Stability against breakup of charges (+2, +2, −1, −3) of masses (3, 1.5, 1, 1) in a plane

Four point charges move in a continuous plane, with H = Σ pᵢ²/2mᵢ + Σᵢ<ⱼ qᵢqⱼ/rᵢⱼ and ħ = 1. Particles 1 to 4 have charges +2, +2, −1, −3 and masses 3, 1.5, 1, 1. E is the bottom of the spectrum, at zero total momentum. Labels such as 13 name groups of particles. Is there a bound state, and by how much?

All bounds are rounded outwards (lower ones down, upper ones up). Percentages come from the printed numbers and, except the first trial function's, are rounded down.

By the HVZ theorem the continuum starts at the lowest breakup into two fragments. A trial energy proves binding only against lower bounds on those. A fragment with no attraction counts as 0, and a pair with attraction −g/r and ν = 1/mᵢ + 1/mⱼ has −2g²/ν. Triples are bounded below by a verified local energy (Barta) or by their pairs. Upper bounds come from Gaussians or from their own breakups. Rounded outwards:
13: g = 2, ν = 4/3, energy −6
14: g = 6, ν = 4/3, energy −54
23: g = 2, ν = 5/3, energy −4.8
24: g = 6, ν = 5/3, energy −43.2
123: [−6.012, −6.000], not shown to be below its pair 13
124: [−68.490, −68.095], at least 26% below its pair 14
134: [−54.094, −54.000], not shown to be below its pair 14
234: [−43.261, −43.200], not shown to be below its pair 24

The breakups are:
fragments | their charges | energy
124 + 3 | +1, −1 | [−68.490, −68.095]
14 + 23 | −1, +1 | −58.8
134 + 2 | −2, +2 | [−54.094, −54.000]
13 + 24 | +1, −1 | −49.2
234 + 1 | −2, +2 | [−43.261, −43.200]
123 + 4 | +3, −3 | [−6.012, −6.000]
12 + 34 | +4, −4 | 0
The lowest is 124 + 3. If the lowest breakup has oppositely charged fragments, their 1/r tail binds them. Here every breakup is of that type. So the system is bound whatever a trial function gives.

A first trial function is exp(−Σ aᵢⱼrᵢⱼ²), with a₁₃ = 0.60, a₁₄ = 30, a₂₃ = 0.94, a₂₄ = 3.6 and the rest zero. Its kinetic energy is Σaν ≈ (0.60 × 4/3 + 30 × 4/3 + 0.94 × 5/3 + 3.6 × 5/3) ≈ 48.4. Each ⟨1/r⟩ is √(2π/Ω), where Ω is the pair's resistance in a network of conductances aᵢⱼ: Ω₁₂ = 0.2793, Ω₁₃ = 0.7534, Ω₁₄ = 0.03297, Ω₂₃ = 0.6917, Ω₂₄ = 0.2524, Ω₃₄ = 0.7498. The potential energy is 4 × 4.743 − 2 × 2.888 − 6 × 13.80 − 2 × 3.014 − 6 × 4.989 + 3 × 2.895 ≈ −96.9. The total, about −48.5, is 29% short of −68.490.

Sums of such Gaussians, with every aᵢⱼ locally optimized as a random search adds terms, under a growing cap on their widths, give in ball arithmetic the upper bounds U. Margins are relative, and rounded down.
Gaussians | U | margin below −68.490 | below −68.095 (no proof) | seconds
1 | −49.7 | −27.5% | −27.1% | 0.01
3 | −63.4 | −7.44% | −6.90% | 0.05
8 | −68.4 | −0.132% | 0.447% | 0.2
20 | −69.787 | 1.89% | 2.48% | 0.5
60 | −70.190 | 2.48% | 3.07% | 1.5
200 | −70.235 | 2.54% | 3.14% | 7.3

U first passes −68.490 with 20 Gaussians. The system is bound, by at least 1.74. A separate splitting of H into triples gives E ≥ −73.39, so the binding energy is at most 5.30.

In the last trial state (⟨1/r⟩ is rounded so as to raise the energy, and ⟨r⟩ is uncertified):
pairs | qᵢqⱼ | ⟨1/r⟩ | ⟨r⟩ | ⟨r⟩ of the pair alone
12 | +4 | 6.9513 | 0.222 | –
13 | −2 | 3.6225 | 0.530 | 0.333
14 | −6 | 16.143 | 0.129 | 0.111
23 | −2 | 3.7259 | 0.530 | 0.417
24 | −6 | 11.059 | 0.190 | 0.139
34 | +3 | 3.2135 | 0.541 | –